Building Bazley's bound for ¹A₁, ³A₁ and ³B₂ in BH₂⁵⁺ (isosceles triangle with apex angle 90°, R = 0.6 bohr)

Two electrons move in the continuum around fixed nuclei: H(1) and H(2) are each a distance R from B, at an angle of 90°, where R = 0.6. In atomic units Ĥ = h₁ + h₂ + 1/r₁₂, with h = −∇²/2 − 1/r_H(1) − 5/r_B − 1/r_H(2). Energies omit the nuclear repulsion, 2·5/0.6 + 1/0.849 ≈ 17.845. The point group is C2v, with H(1) at (0, 0.42, −0.30), B at (0, 0, 0.12) and H(2) at (0, −0.42, −0.30). In each of the sectors ¹A₁ (totally symmetric), ³A₁ and ³B₂ (transforming like y), the levels are E₀ ≤ E₁ ≤ …, with each multiplet counted once. Which configurations carry the lower bound on E₀?

Bounds are rounded outwards (lower ones down, upper ones up). Gaps and percentages come from the printed numbers.

The states of h below −1.23 are counted by the eigenvalues above 1 of its Birman–Schwinger kernel. Expanding that in 1950 Sturmians, with a bound on the rest, shows that eigenvalue number 31 is at most 0.903, so there are only 30: 13×a₁ + 7×b₂ + 7×b₁ + 3×a₂. Gaussian orbitals |i⟩ approximate those, and 3×b₁ + 3×b₂ + 6×a₁ + a₂ more, marked °, allow for correlation. Bounds on their residuals prove h ≥ Σ eᵢ|i⟩⟨i| − 1.23(1 − P), where P projects on all 43. These are the main ones used below, with their radius about the centre of charge, their mean inverse distance from each kind of centre (which shows where they sit) and their e:

orbital | √⟨r²⟩ | ⟨1/r_H(1)⟩ | ⟨1/r_B⟩ | e
1a₁ | 0.357 | 1.70 | 5.00 | −15.854
2a₁ | 0.828 | 1.69 | 1.67 | −6.136
1b₂ | 0.844 | 1.59 | 1.53 | −5.890
3a₁ | 1.1 | 0.91 | 1.42 | −4.838
2b₂ | 1.5 | 0.85 | 0.82 | −2.817
4a₁ | 1.7 | 0.83 | 0.78 | −2.794
5a₁ | 1.9 | 0.73 | 0.75 | −2.676
3b₂ | 2.0 | 0.70 | 0.71 | −2.619
7a₁ | 2.4 | 0.51 | 0.67 | −2.319
8a₁ | 3.3 | 0.46 | 0.44 | −1.561
7b₂ | 3.6 | 0.40 | 0.41 | −1.484
13a₁ | 4.1 | 0.32 | 0.39 | −1.357
8b₂° | 2.1 | 1.05 | 1.07 | −0.427
14a₁° | 2.0 | 1.41 | 1.14 | −0.378
15a₁° | 2.2 | 0.83 | 1.16 | −0.289
9b₂° | 1.4 | 1.98 | 1.49 | −0.021
18a₁° | 0.62 | 1.94 | 3.54 | 6.569
10b₂° | 0.63 | 1.81 | 3.43 | 7.243
19a₁° | 0.56 | 1.57 | 8.04 | 11.265

Without repulsion a configuration has its bare energy, the sum of its e. A state with an electron outside P is only known to lie above −15.854 − 1.23 = −17.084, a ceiling on every bound from these orbitals. Bazley's projection restores part of the repulsion: by Cauchy–Schwarz, 1/r₁₂ is at least the operator that is (Q r₁₂ Q)⁻¹ on a set Q of configurations and 0 elsewhere, so that replacement lowers every level. A bound is set either by an eigenvalue of the matrix inside Q or by something left outside. Q starts from the lowest configuration. Each later step adds the lowest one outside if that holds the bound down, and otherwise the one that gains most at that step. The first few give a certificate: with their bare energies D on a diagonal and a rounded matrix M ≥ Q r₁₂ Q, completing squares in D + M⁻¹ − x leaves as many negative ones as there are eigenvalues below x. That is done with the exact M⁻¹ and shown rounded, without terms under 0.0005, and rounding M and x can leave it a little below the table's row for the same configurations. The conclusions use each table's last row, and not these short certificates.

¹A₁ has 19·20/2 (a₁⊗a₁) + 10·11/2 (b₂⊗b₂) + 10·11/2 (b₁⊗b₁) + 4·5/2 (a₂⊗a₂) = 310 configurations. From above, 128 correlated Gaussians give −28.7180, which leaves 2.9900 to recover from bare (1a₁)².

added to Q | its bare energy | bound set by | E₀ ≥ | recovered
(1a₁)² | −15.854 − 15.854 = −31.708 | Q's matrix | −29.406 | 77.0%
1a₁ 3a₁ | −15.854 − 4.838 = −20.692 | Q's matrix | −29.349 | 78.9%
1a₁ 19a₁° | −15.854 + 11.265 = −4.589 | Q's matrix | −29.297 | 80.6%
1a₁ 2a₁ | −15.854 − 6.136 = −21.990 | Q's matrix | −29.256 | 82.0%
1a₁ 15a₁° | −15.854 − 0.289 = −16.143 | Q's matrix | −29.227 | 83.0%
1a₁ 7a₁ | −15.854 − 2.319 = −18.173 | Q's matrix | −29.194 | 84.1%
1a₁ 13a₁ | −15.854 − 1.357 = −17.211 | Q's matrix | −29.159 | 85.3%
all 310 |  | Q's matrix | −28.907 | 93.7%

For the first three, with x = −29.308:

rows of M | rows of M⁻¹, to four decimals | diagonal of D + M⁻¹ − x
0.436  −0.110  −0.062 | 2.4132  0.2789  0.3466 | 0.0132
−0.110  1.045  −0.075 | 0.2789  0.9998  0.1875 | 9.6158
−0.062  −0.075  0.492 | 0.3466  0.1875  2.1048 | 26.8238

The quadratic form is about 26.824(v₃ + 0.013v₁ + 0.007v₂)² + 9.614(v₂ + 0.029v₁)² + 0.0008v₁². Outside Q nothing is below 1a₁ 2a₁ at −21.990, so E₀ ≥ −29.308, against the table's −29.297.

³A₁ has 19·18/2 (a₁⊗a₁) + 10·9/2 (b₂⊗b₂) + 10·9/2 (b₁⊗b₁) + 4·3/2 (a₂⊗a₂) = 267 configurations. From above, 256 correlated Gaussians give −20.7202, which leaves 1.2698 to recover from bare 1a₁ 2a₁.

added to Q | its bare energy | bound set by | E₀ ≥ | recovered
1a₁ 2a₁ | −15.854 − 6.136 = −21.990 | Q's matrix | −20.877 | 87.7%
1a₁ 5a₁ | −15.854 − 2.676 = −18.530 | Q's matrix | −20.859 | 89.1%
1a₁ 14a₁° | −15.854 − 0.378 = −16.232 | Q's matrix | −20.847 | 90.0%
1a₁ 4a₁ | −15.854 − 2.794 = −18.648 | Q's matrix | −20.834 | 91.0%
2a₁ 3a₁ | −6.136 − 4.838 = −10.974 | Q's matrix | −20.825 | 91.7%
1a₁ 8a₁ | −15.854 − 1.561 = −17.415 | Q's matrix | −20.818 | 92.3%
1a₁ 18a₁° | −15.854 + 6.569 = −9.285 | Q's matrix | −20.810 | 92.9%
all 267 |  | Q's matrix | −20.737 | 98.7%

For the first three, with x = −20.85:

rows of M | rows of M⁻¹, to four decimals | diagonal of D + M⁻¹ − x
0.899  −0.174  −0.109 | 1.1485  0.1256  0.0978 | 0.0085
−0.174  1.776  −0.237 | 0.1256  0.5883  0.0966 | 2.9083
−0.109  −0.237  1.585 | 0.0978  0.0966  0.6521 | 5.2701

The quadratic form is about 5.270(v₃ + 0.019v₁ + 0.018v₂)² + 2.906(v₂ + 0.043v₁)² + 0.0014v₁². Outside Q nothing is below 1a₁ 3a₁ at −20.692, so E₀ ≥ −20.85, against the table's −20.847.

³B₂ has 19·10 (a₁⊗b₂) + 10·4 (b₁⊗a₂) = 230 configurations. From above, 256 correlated Gaussians give −20.4494, which leaves 1.2946 to recover from bare 1a₁ 1b₂.

added to Q | its bare energy | bound set by | E₀ ≥ | recovered
1a₁ 1b₂ | −15.854 − 5.890 = −21.744 | Q's matrix | −20.614 | 87.3%
1a₁ 3b₂ | −15.854 − 2.619 = −18.473 | Q's matrix | −20.585 | 89.5%
1a₁ 8b₂° | −15.854 − 0.427 = −16.281 | Q's matrix | −20.572 | 90.5%
1a₁ 7b₂ | −15.854 − 1.484 = −17.338 | Q's matrix | −20.554 | 91.9%
1a₁ 10b₂° | −15.854 + 7.243 = −8.611 | Q's matrix | −20.543 | 92.8%
1b₂ 3a₁ | −5.890 − 4.838 = −10.728 | Q's matrix | −20.532 | 93.6%
1a₁ 9b₂° | −15.854 − 0.021 = −15.875 | Q's matrix | −20.529 | 93.9%
all 230 |  | Q's matrix | −20.465 | 98.8%

For the first three, with x = −20.574:

rows of M | rows of M⁻¹, to four decimals | diagonal of D + M⁻¹ − x
0.886  −0.230  −0.108 | 1.1823  0.1580  0.1037 | 0.0123
−0.230  1.918  −0.300 | 0.1580  0.5574  0.1092 | 2.6584
−0.108  −0.300  1.688 | 0.1037  0.1092  0.6185 | 4.9115

The quadratic form is about 4.911(v₃ + 0.021v₁ + 0.022v₂)² + 2.656(v₂ + 0.059v₁)² + 0.0010v₁². Outside Q nothing is below 1a₁ 2b₂ at −18.671, so E₀ ≥ −20.574, against the table's −20.572.

Taking out of the full Q every configuration with an orbital of one symmetry lowers the bounds by:

orbitals | ¹A₁ | ³A₁ | ³B₂
a₁ | 2.801 (to bare (1a₁)²) | 1.253 (to bare 1a₁ 2a₁) | 1.279 (to bare 1a₁ 1b₂)
b₂ | 0.051 | 0.010 | 1.279 (to bare 1a₁ 1b₂)
b₁ | 0.050 | 0.007 | 0.008
a₂ | 0.001 | under 0.001 | 0.008

The full bounds took 32 s. In the vector that attains each (uncertified), the slack comes from the projected repulsion and from replacing h by e. Those two parts reach from the unrounded bound up to that vector's own true energy, and so need not add up to the gap to the Gaussians' upper bound. That gap is also given relative to the ionization energy (the ion's ground energy, from a separate trial function, less this level's upper bound: −15.852 + 28.718 = 12.866 for ¹A₁, −15.852 + 20.720 = 4.868 for ³A₁, −15.852 + 20.449 = 4.597 for ³B₂).

sector | leading weights | true − projected repulsion | ⟨h₁ + h₂⟩ − bare | gap
¹A₁ | (1a₁)² 0.993, 1a₁ 3a₁ 0.0023, 1a₁ 2a₁ 0.0019 | 2.8999 − 2.7067 = 0.1932 | 0.0088 | 0.1890 (1.5%)
³A₁ | 1a₁ 2a₁ 0.986, 1a₁ 3a₁ 0.0048, 1a₁ 5a₁ 0.0034 | 1.2196 − 1.2077 = 0.0119 | 0.0073 | 0.0168 (0.35%)
³B₂ | 1a₁ 1b₂ 0.989, 1a₁ 3b₂ 0.0074, 1a₁ 8b₂° 0.0012 | 1.2464 − 1.2341 = 0.0123 | 0.0061 | 0.0156 (0.34%)